Foreseeing from small pieces where a 2-RDM bound needs help: 6 electrons in 6 orbitals of disulfur monoxide

Disulfur monoxide (OS₂, SMILES O=S=S, with its heavy atoms numbered from the left). It lies in the xy plane. Bond lengths in Å: S2–S3 1.91. We keep 6 electrons in 6 localized RHF/6-31G* orbitals, and freeze the other 34. Filled in the mean field: 1 = σ(S2–S3), 2 = πz(S2–S3), 3 = p(S3). Empty: 4 = σ*(S2–S3), 5 = outer hybrid(S3), 6 = outer hybrid′(S3). Outer orbitals lie beyond the valence shells.

H = Σ h_pq E_pq + ½ Σ (pq|rs)(E_pq E_rs − δ_qr E_ps), where E_pq = a_p†a_q + b_p†b_q, and a and b annihilate up and down electrons. Our bounds are for this finite model, defined by these rounded integrals, with h_pq = h_qp, (pq|rs) = (qp|rs) = (rs|pq) and all others zero. Repulsion integrals under 5 were replaced by their mean field. All energies are in millihartree.
h11 = −3055, h22 = −2336, h33 = −2332, h44 = −2021, h55 = −1557, h66 = −1582, h13 = 12, h14 = 136, h15 = 38, h26 = 345, h35 = 391
(11|11) = 629, (11|22) = 414, (11|33) = 391, (11|44) = 468, (11|55) = 406, (11|66) = 425, (22|22) = 385, (22|33) = 362, (22|44) = 364, (22|55) = 348, (22|66) = 389, (33|33) = 453, (33|44) = 361, (33|55) = 420, (33|66) = 398, (44|44) = 411, (44|55) = 361, (44|66) = 376, (55|55) = 425, (55|66) = 395, (66|66) = 449
(12|12) = 40, (13|13) = 27, (14|14) = 97, (15|15) = 36, (16|16) = 41, (23|23) = 18, (24|24) = 20, (25|25) = 8, (26|26) = 57, (34|34) = 20, (35|35) = 72, (36|36) = 16, (45|45) = 37, (46|46) = 35, (56|56) = 20
(11|13) = −7, (11|14) = 19, (11|15) = −16, (11|26) = −106, (11|35) = −109, (22|14) = −21, (22|15) = −6, (22|26) = −61, (22|35) = −62, (33|14) = −67, (33|15) = −5, (33|26) = −54, (33|35) = −75, (44|15) = −8, (44|26) = −67, (44|35) = −75, (55|14) = −75, (55|15) = −9, (55|26) = −64, (55|35) = −88, (66|13) = 9, (66|14) = −72, (66|15) = −18, (66|26) = −80, (66|34) = −12, (66|35) = −78, (66|45) = 8
(12|16) = −35, (12|24) = −5, (12|36) = −8, (12|46) = 18, (12|56) = 7, (13|15) = −26, (13|26) = −5, (13|34) = −16, (13|45) = 23, (14|26) = 16, (14|35) = 25, (15|26) = 12, (15|34) = 18, (15|45) = −33, (16|24) = 11, (16|36) = 12, (16|46) = −30, (16|56) = −10, (23|56) = 14, (24|36) = 5, (24|46) = −17, (25|36) = 7, (25|56) = −5, (26|34) = 6, (26|35) = 43, (26|45) = −10, (34|45) = −18, (36|46) = −13, (36|56) = −8, (46|56) = 9

We want to raise a lower bound on the energy E of the lowest singlet. In a large molecule, trying every condition would be too slow. Can small pieces of it, as in the method of increments, tell us which to add? The variational 2-RDM (two-electron reduced density matrix) lower bound, or bootstrap, is a semidefinite program. Its unknowns are the one- and two-body moments (expectation values), and it minimizes ⟨H⟩ under conditions that the true state meets. The moments that it finds, the minimizer, need not be those of any state. They can be taken real, and averaged over spin rotations and the changes of orbitals' signs that leave H unchanged. We start with the sum rules ⟨N⟩ = 6, ⟨E_pq N⟩ = 6⟨E_pq⟩ and ⟨S²⟩ = 0, and with ⟨O†O⟩ ≥ 0 for every O that removes two electrons (the P condition), adds two (Q) or moves one (G). At each step we try several further conditions, and keep the cheapest that gains at least two thirds as much as the best.

For orbital 1, say, n1 = E11, m1 = 2 − n1, S1 is its spin, and z1, s1 and d1 project on zero, single and double occupation. A configuration lists the number of electrons in each orbital. The upper bound comes from a truncated configuration-interaction (CI) trial state, here multireference CISD (up to two electrons moved from 222000 or 022200), at −9499.583. Its main configurations, with their weights rounded down, are 222000 98.8%, 022200 0.35%, 220020 0.19%, 211011 0.18%, 121110 0.09%, 202002 0.08%. We build several such states with the help of full CI, which is affordable here, and pick one with a small error. Full CI also guides the search, by showing how much is left to gain. Numbers are computed in floating point unless they are called proved. Proved bounds are rounded outwards. Unproved energies and gains can be off by 1 in their last digit, as we round them so that they add up. Working uses the printed numbers, an expectation value given without working uses the unrounded moments, and a 0 may be a small number rounded.

We group each empty orbital with the filled one with which it has the largest exchange integral (pq|pq), which gives {1,4}, {2,6} and {3,5}. A piece is a few of these groups, with the other orbitals frozen at their mean-field occupations. P, Q and G are exact for two electrons or two holes, so the error starts with pairs of groups. We compare them with the lowest singlet of each such piece that has two to four empty orbitals.
piece | filled orbitals | largest integral that excites both | gap
{1,2,4,6} | σ(S2–S3) and πz(S2–S3) | (14|26) = 16 | 0.221
{1,3,4,5} | σ(S2–S3) and p(S3) | (14|35) = 25 | 0.234
{2,3,5,6} | πz(S2–S3) and p(S3) | (26|35) = 43 | 0.078
If these errors simply added, the whole bound's would be 0.533.

Step 1. P, Q and G give −9501.776, which leaves a gap of 2.193. We show a few of the moments, rounded, in units of 10⁻⁵. We mostly pick ones that differ a lot from the trial state's, or that a test below depends on.
moment | meaning | trial state | minimizer
z1 | σ(S2–S3) empty | 396 | 491
m1m2 | holes in σ(S2–S3) times holes in πz(S2–S3) | 47 | 397
m1m3 | holes in σ(S2–S3) times holes in p(S3) | 108 | 558
m1n5 | holes in σ(S2–S3) times electrons in outer hybrid(S3) | 174 | 631
S1·S3 | spin correlation of σ(S2–S3) and p(S3) | −74 | −75
E41² | a pair from σ(S2–S3) to σ*(S2–S3) | −11964 | −12655
E62E53 | electrons from πz(S2–S3) to outer hybrid′(S3) and from p(S3) to outer hybrid(S3) | −8365 | −9536
Against the trial state, the minimizer changes the terms of H that move no electrons by +2.66. Among the others, it saves most on moving two electrons from πz(S2–S3) and p(S3) to outer hybrid(S3) and outer hybrid′(S3) (−1.05), then a pair from σ(S2–S3) to σ*(S2–S3) (−0.67), then a pair from σ(S2–S3) to outer hybrid′(S3) (−0.66).
With K = n4 + n5 + n6 electrons excited, ⟨K(K − 1)⟩/⟨K⟩ would be 1 for double excitations alone. It is 1.01 in the trial state and 1.73 in the minimizer, whose excitations come in larger bunches.

To find the numbered tests, we scan thousands of simple inequalities at the minimizer, and pick a few that it breaks, favouring short ones with a large estimated gain.

(1) An odd number of electrons in p(S3) leaves a net spin. With Y = m3 − 1 and T = 2 S1 + S3, Y + 2Tz is odd, so its square is at least 1, and averaging over rotations gives 3Y² + 4T² ≥ 3.
⟨Y²⟩ = ⟨1 − m3 + 2 z3⟩ = 100000 − 913 + 2(248) = 99583
⟨T²⟩ = ⟨3 s1 + ¾ s3 + 4 S1·S3⟩ = 3(29) + ¾(417) + 4(−75) ≈ 100
⟨3Y² + 4T² − 3⟩ = 3(99583) + 4(100) − 300000 = −851, which is impossible. The trial state gives 527.

(2) The spin of σ(S2–S3) can't pair fully with p(S3) and σ*(S2–S3) at once. They have spin j ≤ 1, and its product with a spin ½ is at least −(j + 1)/2. So S1·(S3 + S4) ≥ −s1.
⟨s1 + S1·S3 + S1·S4⟩ = 29 + (−75) + 2 = −44, which is impossible. The trial state gives 58.

Erdahl's T1 condition is ⟨O†O + OO†⟩ ≥ 0 for any sum O of products of three annihilators. The three-body terms cancel. T2 is like T1, but for products of a creator followed by two annihilators. Braces limit O to some orbitals. Doublet or quartet limits O to that spin. We can ask that a few orbitals have a positive reduced density matrix, with only the electron numbers and spins that the other orbitals can complete. Its higher moments are new unknowns, shared with any other condition on those orbitals.
A condition's cost is its number of Lagrange multipliers: one for an equation or inequality, and r(r + 1)/2 for each spin block with r rows, which makes 2034 for P, Q and G. Its gain is the rise in the bound when we add it and solve again. Its gain in its piece is defined in the same way, for the piece made of its own orbitals, with the conditions kept so far that lie there.
condition | cost | gain in its piece | gain
T1 on {2,3,5,6} | 220 | 0.062 | 0.037
quartet T2 on {1,2,4,6} | 300 | 0.215 | 0.357
quartet T2 on {1,3,4,5} | 300 | 0.222 | 0.787
quartet T2 on {2,3,5,6} | 300 | 0.062 | 0.257
density matrix of {1,2,4,6} | 860 | 0.221 | 0.603
density matrix of {1,3,4,5} | 860 | 0.234 | 1.164
We keep quartet T2 on {1,3,4,5}, and the gap falls to 1.406.

Step 2. The unit is now 10⁻⁴.
moment | meaning | trial state | minimizer
d6 | outer hybrid′(S3) doubly occupied | 12 | 21
m2n4 | holes in πz(S2–S3) times electrons in σ*(S2–S3) | 23 | 66
m2n6 | holes in πz(S2–S3) times electrons in outer hybrid′(S3) | 59 | 92
n4n6 | electrons in σ*(S2–S3) times electrons in outer hybrid′(S3) | 4 | 45
E62E53 | electrons from πz(S2–S3) to outer hybrid′(S3) and from p(S3) to outer hybrid(S3) | −836 | −890
⟨K(K − 1)⟩/⟨K⟩ is 1.68, against 1.01 in the trial state.

The negative eigenvalues of the whole T1 matrix, over spin orbitals, add up to −264 in those units, with most weight on products of the orbitals 236 (9%), 145 (9%), 136 (7%) and 226 (7%). Those of T2 add up to −1192, led by 5†26 (5%), 1†26 (4%), 6†45 (4%) and 6†26 (3%).

(3) W = 5 S2·S6 − 3 S3·S6 vanishes unless outer hybrid′(S3) has an unpaired electron. If only orbital 2 has one too, W ≥ −15/4, and if only 3 has, W ≥ −¾. If both have, W is ½ in the quartet and −4 or 3 in the doublets. So W ≥ −4 s6.
⟨4 s6 + 5 S2·S6 − 3 S3·S6⟩ = 4(14) + 5(−12) − 3(4) = −16, which is impossible. The trial state gives 13.9.

(4) An odd number of electrons in πz(S2–S3), outer hybrid(S3) and outer hybrid′(S3) leaves a net spin. With Y = m2 + n5 − n6 − 1 and T = S2 + S5 + S6, Y + 2Tz is odd, so 3Y² + 4T² ≥ 3.
⟨Y²⟩ = ⟨1 − m2 − n5 + 3 n6 + 2 z2 + 2 d5 + 2 d6 + 2 m2n5 − 2 m2n6 − 2 n5n6⟩ = 10000 − 64 − 76 + 3(57) + 2(19) + 2(25) + 2(21) + 2(28) − 2(92) − 2(44) = 9945
⟨T²⟩ = ⟨¾ s2 + ¾ s5 + ¾ s6 + 2 S2·S5 + 2 S2·S6 + 2 S5·S6⟩ = ¾(26) + ¾(27) + ¾(14) + 2(3) + 2(−12) + 2(−3) = 26.25
⟨3Y² + 4T² − 3⟩ = 3(9945) + 4(26.25) − 30000 = −60, which is impossible. The trial state gives 108.

T2′ extends T2 by letting each of its two squares add its own single annihilators, on any of the same orbitals, to O.
condition | cost | gain in its piece | gain
T1 on {1,3,4,5} | 220 | 0.000 | 0.075
T1 on {2,3,5,6} | 220 | 0.062 | 0.011
quartet T2 on {1,2,4,6} | 300 | 0.215 | 0.206
density matrix of {1,3,4,5} | 860 | 0.011 | 0.377
T2′ on {1,2,4,6} | 2928 | 0.221 | 0.313
T2′ on {1,3,4,5} | 2928 | 0.011 | 0.180
T2′ on {2,3,5,6} | 2928 | 0.078 | 0.156
We keep the density matrix of {1,3,4,5}, and the gap falls to 1.029.

Step 3. The unit is now 10⁻⁵.
moment | meaning | trial state | minimizer
d6 | outer hybrid′(S3) doubly occupied | 123 | 178
m2n4 | holes in πz(S2–S3) times electrons in σ*(S2–S3) | 226 | 609
n4n6 | electrons in σ*(S2–S3) times electrons in outer hybrid′(S3) | 43 | 401
S2·S6 | spin correlation of πz(S2–S3) and outer hybrid′(S3) | −143 | −156
E62E53 | electrons from πz(S2–S3) to outer hybrid′(S3) and from p(S3) to outer hybrid(S3) | −8365 | −9039
⟨K(K − 1)⟩/⟨K⟩ is 1.41, against 1.01 in the trial state.

(5) The spin of πz(S2–S3) can couple to outer hybrid′(S3) only while that holds one electron, and S2·S6 is −¾ in a singlet and ¼ in a triplet. So S2·S6 ≥ −¾ s6.
⟨¾ s6 + S2·S6⟩ = ¾(183) + (−156) = −18.75, which is impossible. The trial state gives 34.

condition | cost | gain in its piece | gain
quartet T2 on {1,2,4,6} | 300 | 0.215 | 0.231
density matrix of {2,3,5,6} | 860 | 0.078 | 0.149
T2′ on {1,2,4,6} | 2928 | 0.221 | 0.310
T2′ on {1,3,4,5} | 2928 | 0.000 | 0.000
T2′ on {2,3,5,6} | 2928 | 0.078 | 0.096
The last addition has cut the gain of T2′ on {1,3,4,5} from 0.180 to 0.000. We keep quartet T2 on {1,2,4,6}, and the gap falls to 0.798.

Step 4. The unit is now 10⁻⁴.
moment | meaning | trial state | minimizer
m2n4 | holes in πz(S2–S3) times electrons in σ*(S2–S3) | 23 | 54
m2n6 | holes in πz(S2–S3) times electrons in outer hybrid′(S3) | 59 | 76
n4n6 | electrons in σ*(S2–S3) times electrons in outer hybrid′(S3) | 4 | 32
E52E63 | electrons from πz(S2–S3) to outer hybrid(S3) and from p(S3) to outer hybrid′(S3) | 258 | 158
E63E24 | electrons from p(S3) to outer hybrid′(S3) and from σ*(S2–S3) to πz(S2–S3) | 3 | 13
Against the trial state, the minimizer changes the terms of H that move no electrons by +1.17. Among the others, it saves most on moving two electrons from πz(S2–S3) and p(S3) to outer hybrid(S3) and outer hybrid′(S3) (−0.34), then a pair from πz(S2–S3) to outer hybrid′(S3) (−0.27), then two electrons from πz(S2–S3) and p(S3) to σ*(S2–S3) and outer hybrid′(S3) (−0.21).
⟨K(K − 1)⟩/⟨K⟩ is 1.36, against 1.01 in the trial state.

The negative eigenvalues of T1 add up to −156, led by 136 (12%), 245 (10%), 236 (9%) and 246 (5%). Those of T2 add up to −650, led by 4†36 (5%), 6†45 (4%), 3†24 (4%) and 2†13 (3%).

(6) This tests the amplitude for moving two electrons from p(S3) and σ*(S2–S3) to πz(S2–S3) and outer hybrid′(S3) with the T2′ operators u = E36a2, v = a2E24 and w = E64a6, writing (u,v) for ⟨u†v + vu†⟩.
(u,u) = ⟨m2 − ½ m2m3 − ½ m2n6 + ½ m3n6 − 2 S3·S6⟩ = 59 − ½(38) − ½(76) + ½(42) − 2(6) = 11
(v,v) = ⟨m2 − z2 − 2 S2·S4⟩ = 59 − 18 − 2(1) = 39
(w,w) = ⟨n6 − d6 − 2 S4·S6⟩ = 53 − 16 − 2(−3) = 43
(u,v) = ⟨E63E24⟩ = 13
(u,w) = ⟨−½ E23E64⟩ = −½(−8) = 4
(v,w) = ⟨−¼ m2n6 + S2·S6⟩ = −¼(76) + (−13) = −32
For O = 5u − 5v − 4w, (O,O) = 25(11) + 25(39) + 16(43) − 50(13) − 40(4) + 40(−32) = −152, which is impossible. The trial state gives 555.

condition | cost | gain in its piece | gain
T1 on {2,3,5,6} | 220 | 0.062 | 0.000
density matrix of {1,2,4,6} | 860 | 0.006 | 0.196
T2′ on {1,2,4,6} | 2928 | 0.006 | 0.079
T2′ on {1,3,4,5} | 2928 | 0.000 | 0.000
T2′ on {2,3,5,6} | 2928 | 0.078 | 0.036
We keep the density matrix of {1,2,4,6}, and the gap falls to 0.602.

Step 5.
moment | meaning | trial state | minimizer
m2m3 | holes in πz(S2–S3) times holes in p(S3) | 19 | 40
m2n4 | holes in πz(S2–S3) times electrons in σ*(S2–S3) | 23 | 46
n4n6 | electrons in σ*(S2–S3) times electrons in outer hybrid′(S3) | 4 | 20
E52E63 | electrons from πz(S2–S3) to outer hybrid(S3) and from p(S3) to outer hybrid′(S3) | 258 | 165
E61E63 | electrons from σ(S2–S3) to outer hybrid′(S3) and from p(S3) to outer hybrid′(S3) | −121 | −209
⟨K(K − 1)⟩/⟨K⟩ is 1.30, against 1.01 in the trial state.

condition | cost | gain in its piece | gain
T1 on {1,3,4,5} | 220 | 0.000 | 0.000
quartet T2 on {2,3,5,6} | 300 | 0.062 | 0.016
T2′ on {1,2,4,6} | 2928 | 0.000 | 0.000
T2′ on {2,3,5,6} | 2928 | 0.078 | 0.053
The last addition has raised the gain of T2′ on {2,3,5,6} from 0.036 to 0.053. We keep T2′ on {2,3,5,6}, and the gap falls to 0.549.

Step 6.
moment | meaning | trial state | minimizer
m2m3 | holes in πz(S2–S3) times holes in p(S3) | 19 | 38
m2n4 | holes in πz(S2–S3) times electrons in σ*(S2–S3) | 23 | 44
n4n6 | electrons in σ*(S2–S3) times electrons in outer hybrid′(S3) | 4 | 22
E42E63 | electrons from πz(S2–S3) to σ*(S2–S3) and from p(S3) to outer hybrid′(S3) | −72 | −262
E62E53 | electrons from πz(S2–S3) to outer hybrid′(S3) and from p(S3) to outer hybrid(S3) | −836 | −870
⟨K(K − 1)⟩/⟨K⟩ is 1.27, against 1.01 in the trial state.

The negative eigenvalues of T1 add up to −120, led by 136 (11%), 245 (10%), 126 (6%) and 236 (6%). Those of T2 add up to −469, led by 4†36 (4%), 3†24 (4%), 2†13 (3%) and 6†45 (3%).

condition | cost | gain in its piece | gain
T1 on {1,2,4,6} | 220 | 0.000 | 0.000
T1 on {2,3,5,6} | 220 | 0.000 | 0.000
quartet T2 on {2,3,5,6} | 300 | 0.000 | 0.000
density matrix of {2,3,5,6} | 860 | 0.000 | 0.104
T2′ on {1,2,4,6} | 2928 | 0.000 | 0.000
T2′ on {1,3,4,5} | 2928 | 0.000 | 0.000
We keep the density matrix of {2,3,5,6}, and the gap falls to 0.445.

At four of the six steps, a condition with the largest gain in its piece also gained most in the whole. But at one of those steps it shared that largest gain with one that did worse in the whole. These six additions cost 6108. Leaving out each addition in turn would lose 0.000, 0.407, 0.000, 0.278, 0.000 and 0.104. So T2′ on {2,3,5,6}, for one, could now be dropped. For comparison, P, Q and G would leave 0.571 with all of T1 at a cost of 2695, or 0.068 with all of T2′ at a cost of 30201.

For the conditions that we kept, the Lagrange multipliers write H as a constant plus terms with nonnegative expectation values (a sum-of-squares certificate, too long to print). Rounding them and the trial state, checking in exact arithmetic and rounding the result outwards proves −9500.028 ≤ E ≤ −9499.582.
Evaluating the certificate in the trial state shows where the remaining gap is, rounded so as to add up: 0.037 in P, 0.049 in Q, 0.136 in G, 0.065 in the density matrix of {1,3,4,5}, 0.097 in the density matrix of {1,2,4,6} and 0.061 in the density matrix of {2,3,5,6}. The other conditions have under 0.001 each. Full CI gives −9499.638, so 0.055 of the gap is the trial state's own error.